Ground-state positivity for a compass model on a tree of six sites

Each site has a spin ½ with Pauli matrices X, Y, Z, and a string is a product of these. Without a trial state, bound ⟨O⟩ from below in every ground state, for
  (a) H = −Z₁Z₂ − X₂X₃ − Y₃Y₄ − X₄X₅ − Z₄Z₆
    O = X₂X₃
  (b) H = Z₁Z₂ − 2X₂X₃ − 2Y₃Y₄ + Z₄Z₅ + X₄X₆
    O = −Z₁Z₂
  (c) H = −Z₁Z₂ − 2X₂X₃ − 2Z₃Z₄ − 2X₄X₅ − 2Y₄Y₆
    O = X₂X₃
  (d) H = 3Z₁Z₂ + 4X₂X₃ + Y₃Y₄ + 3Z₄Z₅ + 3X₄X₆
    O = −Z₄Z₅

Lower bounds are rounded down. Percentages come from the rounded numbers as printed.

(a) No operator A can lower a ground state's energy E₀, so ⟨A†[H, A]⟩ = ⟨A†(H − E₀)A⟩ ≥ 0. Write Re for the Hermitian part. Squares have nonnegative means in any state. A commutator with H has mean 0 in any eigenstate. Take
  A₁ = 9Y₃ + 4iX₂Z₃
    [H, A₁] = 8Z₁Y₂Z₃ − 18iX₂Z₃ − 8Y₃ + 8X₂X₃Y₄
    Re(A₁†[H, A₁]) = −144 + 32Z₁Z₂ + 194X₂X₃ + 32Y₃Y₄
  A₂ = 11 − 5Z₁Z₂ − 6Y₃Y₄ − 5iX₂Z₃Y₄
    A₂†A₂ = 207 − 110Z₁Z₂ − 132Y₃Y₄ + 60Z₁Z₂Y₃Y₄ − 50Z₁Y₂Z₃Y₄ − 60X₂X₃
  i[H, Z₁Y₂X₃]/2 = −X₂X₃ + Z₁Z₂ − Z₁Y₂Z₃Y₄, whose mean is 0
Let W = 5Re(A₁†[H, A₁]) + A₂†A₂ − 50(i[H, Z₁Y₂X₃]/2), and compare it with O term by term:
operator | coefficient in W | in 960·O
X₂X₃ | 5·194 − 60 − 50·(−1) = 960 | 960
Z₁Z₂ | 5·32 − 110 − 50 = 0 | 0
Y₃Y₄ | 5·32 − 132 = 28 | 0
Z₁Z₂Y₃Y₄ | 60 | 0
Z₁Y₂Z₃Y₄ | −50 − 50·(−1) = 0 | 0
1 | 5·(−144) + 207 = −513 | 0
So 960·O = W + 513 − 28Y₃Y₄ − 60Z₁Z₂Y₃Y₄. As ⟨W⟩ ≥ 0 and no string's mean exceeds 1 in size, ⟨O⟩ ≥ (513 − 28 − 60)/960 = 85/192 ≥ 0.4427.

Numerically (uncertified) the least mean is 0.616, of which the bound proves 72%.

(b) Take
  A₁ = 7X₂ − 3iZ₁Y₂
    [H, A₁] = 14iZ₁Y₂ − 6X₂ − 12Z₁Z₂X₃
    Re(A₁†[H, A₁]) = −84 − 116Z₁Z₂ + 36X₂X₃
  A₂ = 9Z₁Z₂ + 5X₂X₃ − 10iZ₁Y₂X₃
    A₂†A₂ = 206 − 180X₂X₃ + 100Z₁Z₂
Let W = 5Re(A₁†[H, A₁]) + A₂†A₂:
operator | in W | in 480·O
Z₁Z₂ | 5·(−116) + 100 = −480 | −480
X₂X₃ | 5·36 − 180 = 0 | 0
1 | 5·(−84) + 206 = −214 | 0
So 480·O = W + 214. As ⟨W⟩ ≥ 0, ⟨O⟩ ≥ 107/240 ≥ 0.4458.

Numerically the least mean is 0.606, of which the bound proves 74%.

(c) Take
  A₁ = 9Z₂ − 5iY₂X₃
    [H, A₁] = 10Z₁X₂X₃ + 36iY₂X₃ − 20Z₂ − 20Y₂Y₃Z₄
    Re(A₁†[H, A₁]) = −360 + 50Z₁Z₂ + 424X₂X₃ + 100Z₃Z₄
  A₂ = 4 − Z₁Z₂ − 4Z₃Z₄ + 3iX₂Y₃Z₄
    A₂†A₂ = 42 − 8Z₁Z₂ − 32Z₃Z₄ + 8Z₁Z₂Z₃Z₄ + 6Z₁Y₂Y₃Z₄ − 24X₂X₃
  i[H, Z₁Y₂X₃]/2 = −X₂X₃ + 2Z₁Z₂ + 2Z₁Y₂Y₃Z₄, whose mean is 0
Let W = Re(A₁†[H, A₁]) + 3A₂†A₂ − 9(i[H, Z₁Y₂X₃]/2):
operator | in W | in 361·O
X₂X₃ | 424 + 3·(−24) − 9·(−1) = 361 | 361
Z₁Z₂ | 50 + 3·(−8) − 9·2 = 8 | 0
Z₃Z₄ | 100 + 3·(−32) = 4 | 0
Z₁Z₂Z₃Z₄ | 3·8 = 24 | 0
Z₁Y₂Y₃Z₄ | 3·6 − 9·2 = 0 | 0
1 | −360 + 3·42 = −234 | 0
So 361·O = W + 234 − 8Z₁Z₂ − 4Z₃Z₄ − 24Z₁Z₂Z₃Z₄. Thus ⟨O⟩ ≥ (234 − 8 − 4 − 24)/361 = 198/361 ≥ 0.5484.

Numerically the least mean is 0.802, of which the bound proves 68%.

(d) Take
  A₁ = 2Y₄ + iX₄Z₅ − 2iZ₄X₆
    [H, A₁] = 2Y₃Z₄Z₅ + 4Y₃X₄X₆ − 12iX₄Z₅ − 18Y₄ + 12iZ₄X₆
    Re(A₁†[H, A₁]) = −72 − 10Y₃Y₄ − 42Z₄Z₅ − 60X₄X₆
  A₂ = 7X₅ − 5iZ₄Y₅ − Y₃Y₄X₅
    [H, A₂] = −8iX₂Z₃Y₄X₅ + 10Y₃X₄Y₅ − 30X₅ + 42iZ₄Y₅ − 30Y₄Y₅X₆ − 6iY₃Z₄X₅X₆
    Re(A₂†[H, A₂]) = −420 − 8X₂X₃ − 20Y₃Y₄ − 454Z₄Z₅ − 156X₄X₆ − 40X₂Z₃X₄Z₅
  i[H, Y₃X₄Z₅]/2 = −4X₂Z₃X₄Z₅ + Z₄Z₅ − 3Y₃Y₄, whose mean is 0
  i[H, Y₄Z₅X₆]/2 = 3X₄X₆ − 3Z₄Z₅, whose mean is 0
Let W = Re(A₁†[H, A₁]) + Re(A₂†[H, A₂]) − 10(i[H, Y₃X₄Z₅]/2) + 72(i[H, Y₄Z₅X₆]/2):
operator | in W | in 722·O
Z₄Z₅ | −42 − 454 − 10 + 72·(−3) = −722 | −722
Y₃Y₄ | −10 − 20 − 10·(−3) = 0 | 0
X₄X₆ | −60 − 156 + 72·3 = 0 | 0
X₂X₃ | −8 | 0
X₂Z₃X₄Z₅ | −40 − 10·(−4) = 0 | 0
1 | −72 − 420 = −492 | 0
So 722·O = W + 492 + 8X₂X₃. Thus ⟨O⟩ ≥ (492 − 8)/722 = 242/361 ≥ 0.6703.

Numerically the least mean is 0.698, of which the bound proves 96%.